Building the Kantorovich potential of four electrons on 8 sites of a triangular lattice

A finite lattice model has four electrons, at most one per site. Along two unit vectors at 60°, the sites are A (1,0), B (2,0), C (1,1), D (2,1), E (0,2), F (1,2), G (0,3), H (1,3):

  A B
   C D
  E F
   G H

The softened Coulomb pair energy 240/(r + 1) is rounded to w = 120, 88, 80, 66, 60 at squared distances r² = 1, 3, 4, 7, 9. The mean occupations are ρ = A 0.25, B 0.25, C 0.35, D 0.4, E 0.4, F 0.7, G 0.7, H 0.95. A plan is a mixture of configurations (lists of occupied sites) with these means, and V is the least mean repulsion of any plan. No quantum state with these occupations has less.

The pair energies are
    B   C   D   E   F   G   H
A 120 120  88  88  80  66  60
B     120 120  80  88  66  66
C         120 120 120  88  80
D              88 120  80  88
E                 120 120  88
F                     120 120
G                         120

Given any potential u on the sites, call a configuration's repulsion minus its sum of u its net energy. If c is the lowest of the 70 net energies, averaging gives V ≥ c + Σ u_i ρ_i. Start from the Fermi–Amaldi potential, 3/4 of Σ_{j≠i} w_ij ρ_j, rounded: u = A 226, B 242, C 283, D 265, E 278, F 284, G 256, H 223. The lowest is ADEG, with c = 530 − 226 − 265 − 278 − 256 = −495, so V ≥ −495 + 1023.1 = 528.1.

If every lowest configuration has at most k electrons in a set S, but ρ(S) > k, raising u on S by δ gains δ(ρ(S) − k), until a fuller configuration ties. Each step scans many sets for an S with a large gain. It lists the configurations that are lowest, then one that ties with them soonest and its present net energy.
1. S = CEFGH has ρ = 3.1 but gets 2 from ADEG. BCEH has 3 there, at 554 − 242 − 283 − 278 − 223 = −472, so δ = 23. Now u = (226, 242, 306, 265, 301, 307, 279, 246), c = −541, V ≥ 553.4.
2. S = DFGH has ρ = 2.75 but gets at most 2 from ADEG, BCEH. ADFG has 3 there, at 554 − 226 − 265 − 307 − 279 = −523, so δ = 18. Now u = (226, 242, 306, 283, 301, 325, 297, 264), c = −577, V ≥ 566.9.
3. S = FGH has ρ = 2.35 but gets at most 2 from ADEG, ADFG. BFGH has 3 there, at 580 − 242 − 325 − 297 − 264 = −548, so δ = 29. Now u = (226, 242, 306, 283, 301, 354, 326, 293), c = −635, V ≥ 577.05.
4. S = DEFH has ρ = 2.45 but gets 2 from ADFG, BFGH. BEFH has 3 there, at 562 − 242 − 301 − 354 − 293 = −628, so δ = 7. Now u = (226, 242, 306, 290, 308, 361, 326, 300), c = −649, V ≥ 580.2.
5. S = CDEFGH has ρ = 3.5 but gets 3 from ADFG, BEFH, BFGH. CDGH has 4 there, at 576 − 306 − 290 − 326 − 300 = −646, so δ = 3. Now u = (226, 242, 309, 293, 311, 364, 329, 303), c = −658, V ≥ 581.7.
6. S = DEFGH has ρ = 3.15 but gets 3 from ADFG, BEFH, BFGH, CDGH. DEGH has 4 there, at 584 − 293 − 311 − 329 − 303 = −652, so δ = 6. Now u = (226, 242, 309, 299, 317, 370, 335, 309), c = −676, V ≥ 582.6.
7. S = AH has ρ = 1.2 but gets 1 from ADFG, BEFH, BFGH, CDGH, DEGH. AFGH has 2 there, at 566 − 226 − 370 − 335 − 309 = −674, so δ = 2. Now u = (228, 242, 309, 299, 317, 370, 335, 311), c = −678, V ≥ 583.
8. S = DFH has ρ = 2.05 but gets 2 from ADFG, AFGH, BEFH, BFGH, CDGH, DEGH. DEFH has 3 there, at 624 − 299 − 317 − 370 − 311 = −673, so δ = 5. Now u = (228, 242, 309, 304, 317, 375, 335, 316), c = −688, V ≥ 583.25.
9. S = CEFG has ρ = 2.15 but gets 2 from ADFG, AFGH, BEFH, BFGH, CDGH, DEFH, DEGH. CFGH has 3 there, at 648 − 309 − 375 − 335 − 316 = −687, so δ = 1. Now u = (228, 242, 310, 304, 318, 376, 336, 316), c = −690, V ≥ 583.4.

The lowest configurations can now be mixed into ρ, and such a plan attains the bound:
probability | configuration | repulsion | sum of u
0.25 | BEFH | 80 + 88 + 66 + 120 + 88 + 120 = 562 | 1252
0.2 | AFGH | 80 + 66 + 60 + 120 + 120 + 120 = 566 | 1256
0.2 | CDGH | 120 + 88 + 80 + 80 + 88 + 120 = 576 | 1266
0.15 | CFGH | 120 + 88 + 80 + 120 + 120 + 120 = 648 | 1338
0.1 | DEGH | 88 + 80 + 88 + 120 + 88 + 120 = 584 | 1274
0.05 | ADFG | 88 + 80 + 66 + 120 + 80 + 120 = 554 | 1244
0.05 | DEFH | 88 + 120 + 88 + 120 + 88 + 120 = 624 | 1314
Hence V = 0.25·562 + 0.2·566 + 0.2·576 + 0.15·648 + 0.1·584 + 0.05·554 + 0.05·624 = 583.4, which is 98.85 below the mean field, Σ_{i<j} w_ij ρ_i ρ_j ≈ 682.25. Relative to that 98.85, the gap was 56% initially, 17% after step 2, 1.7% after step 5, 0.40% after step 7 and 0.15% after step 8.